36 spin-polarized electrons in a three-dimensional parabolic dot

N = 36 spin-polarized electrons have H = Σ½(pᵢ² + rᵢ²) + ΣV(rᵢⱼ) on ℝ³, in oscillator units, with V = 0.25/r for each of 630 pair distances r. This is Hooke's atom with ω = 16 in atomic units. E is the ground-state energy.

Bounds are rounded outwards (lower ones down, upper ones up); a tiny safety margin can shift even round values. Gaps come from the printed numbers.

Filling shells gives 1 × 1.5 + 3 × 2.5 + 6 × 3.5 + 10 × 4.5 + 15 × 5.5 + 1 × 6.5 = 164 for V = 0, of which 162.5 is internal. Keeping fractions x of the internal kinetic energy and y of the trap leaves 162.5√(xy).

Tangent: convexity in r² gives 1/r ≥ 3/(2 × 3.3) − r²/(2 × 3.3³). Over 630 pairs that uses 36 × 0.25/3.3³ = 0.25044 of the trap, so E ≥ 1.5 + 162.5√0.74956 + 236.25/3.3, at least 213.77.

Pairs: give them 0.01 of the kinetic energy and 0.27 of the trap, as 0.02p²/36 + 0.27r²/72 + 0.25/r each. Its levels are certified to be at least 0.1191 in odd states. So E ≥ 1.5 + 162.5√(0.99 × 0.73) + 630 × 0.1191 ≥ 214.67. Giving them everything, as Hall and Post do, yields 162.77.

Onsager: centre a countercharge 36 on the centre of mass, ρ = 0, filling a ball of radius 3.15. Its potential is at least 54(1 − ρ²/29.7675)/3.15, and its self-energy is 777.6/3.15. Spreading each electron in a ball of radius 3.15/∛36 costs at most 0.9∛36/3.15. As field energy is positive, ΣV + 0.28795 × ½Σρᵢ² ≥ 0.25 × (370.286 − 33.963) up to rounding, so E ≥ 1.5 + 162.5√0.71205 + 84.081, at least 222.70.

From above, average the C(21, 1) determinants of least quanta at internal frequency Ω. By relative quanta q, with 1/r in units of √(Ω/2π):
q | pairs | ⟨1/r⟩ | product
1 | 25221/128 | 4/3 | 262.719
3 | 7635/32 | 1 | 238.594
5 | 9471/64 | 5/6 | 123.320
7 | 1443/32 | 35/48 | 32.881
9 | 165/128 | 21/32 | 0.846
The sum is 658.360, so the energy is 1.5 + 81.25(Ω + 1/Ω) + 65.662√Ω, and Ω = 0.83 gives E ≤ 226.65.

Relative to the shift 226.65 − 164, the gaps are 21% for the tangent, 19% for pairs and 6.3% for Onsager, so 222.70 ≤ E ≤ 226.65.

For other N:
N | free | tangent point | tangent bound | radius | Onsager | Ω | upper
18 | 66 | 2.9 | 79.53 | 2.8 | 81.25 | 0.88 | 82.82
35 | 157.5 | 3.25 | 204.81 | 3.1 | 213.20 | 0.83 | 216.99
37 | 170.5 | 3.3 | 222.81 | 3.15 | 232.28 | 0.83 | 236.40
72 | 414 | 3.75 | 591.87 | 3.6 | 630.05 | 0.78 | 640.02